The transverse-field Ising model on an 8-site fragment of the honeycomb lattice, at Γ = 2

With Pauli matrices on 8 sites, H = C − Γ Σ Xᵢ and C = Σ J ZᵢZⱼ over 7 bonds:
J = 1 on 1–3, 2–3, 2–5, 3–6, 4–7, 6–7, 7–8
Bound the lowest energy E₀.

Bounds are rounded outwards (lower ones down, upper ones up), and the values g(b) are rounded down before they are summed. Errors come from the printed bounds.

C is least, −7, in 2 configurations, such as {3,5,7} down. So −7 − 8×2 = −23 ≤ E₀ ≤ −16, the energy with every X = 1. Give each site half of its bonds' energy, of size at most ½Σ|J|. Xᵢ anticommutes with that, so E₀ ≥ −4×√(2² + 0.5²) − 2×√(2² + 1²) − 2×√(2² + 1.5²) ≥ −17.719.

No off-diagonal element is positive, so E₀ ≥ min Hψ/ψ over configurations, for any ψ > 0 (Barta). Take ψ = r^(C/2) with r = 0.789. If flipping site i raises C by 2bᵢ, then Hψ/ψ = Σ g(bᵢ) with g(b) = −b/2 − 2×0.789ᵇ, which is at least −2.483 at b = 3, −2.246 at 2, −2.078 at 1, −2 at 0, −2.035 at −1, −2.213 at −2, −2.572 at −3. The worst configuration at each value of C:
C | configurations | down spins of the worst | Hψ/ψ
−7 | 2 | {3,5,7} | 2g(3) + 2g(2) + 4g(1) ≥ −17.77
−5 | 14 | {3,7} | 2g(3) + g(2) + 3g(1) + g(0) + g(−1) ≥ −17.481
−3 | 42 | {2,3,5,7} | g(3) + g(2) + 4g(1) + g(−1) + g(−2) ≥ −17.289
−1 | 70 | {3,5} | g(3) + g(2) + 2g(1) + g(0) + 2g(−1) + g(−3) ≥ −17.527
1 | 70 | {7} | g(3) + 2g(1) + g(0) + 2g(−1) + g(−2) + g(−3) ≥ −17.494
3 | 42 | {1,2,3,5,6,7} | 3g(1) + 2g(−1) + 2g(−2) + g(−3) ≥ −17.302
5 | 14 | {5} | g(1) + g(0) + 3g(−1) + g(−2) + 2g(−3) ≥ −17.54
7 | 2 | {} | 4g(−1) + 2g(−2) + 2g(−3) ≥ −17.71
So Barta's bound is E₀ ≥ −17.77.

The eigenvector certifies −16.89303 ≤ E₀ ≤ −16.89302. It has mean X ≈ 0.94, and weight ≈ 0.047 on the 2 minima of C. Optimized Barta and Rayleigh bounds, with sizes counted after symmetry, and errors from that upper end relative to the 0.89302 that it gains below −16:
  log ψ ∝ C (1 parameter): −17.752 (96.2%) and −16.876 (1.9%)
  a weight per bond (6 parameters): −17.691 (89%) and −16.877 (1.8%)
  + ZᵢZⱼ at distance 2 (13 parameters): −17.028 (15%) and −16.89209 (0.10%)
  + all ZᵢZⱼ (22 parameters): −16.960 (7.5%) and −16.89286 (0.018%)
  + any function of each bᵢ (24 parameters): −16.916 (2.6%) and −16.89298 (<0.01%)
Minimizing ⟨H⟩ subject only to ⟨O†O⟩ ≥ 0 needs no enumeration. It gives −16.928 (3.9%; 73 moments) with O spanned by 1 and single Paulis, −16.928 (3.9%; 113 moments) with bond ZZ too and −16.89351 (0.055%; 435 moments, 0.2 s) with all bond strings.

The two simple lower bounds at other fields, each retuned:
Γ | anticommutation ≥ | r | Barta ≥ | E₀ ≤
0.25 | −7.34 | 0.39 | −7.50 | −7.17
1 | −10.91 | 0.653 | −11.03 | −9.89
3 | −25.20 | 0.85 | −25.22 | −24.58
10 | −80.38 | 0.9513 | −80.38 | −80.17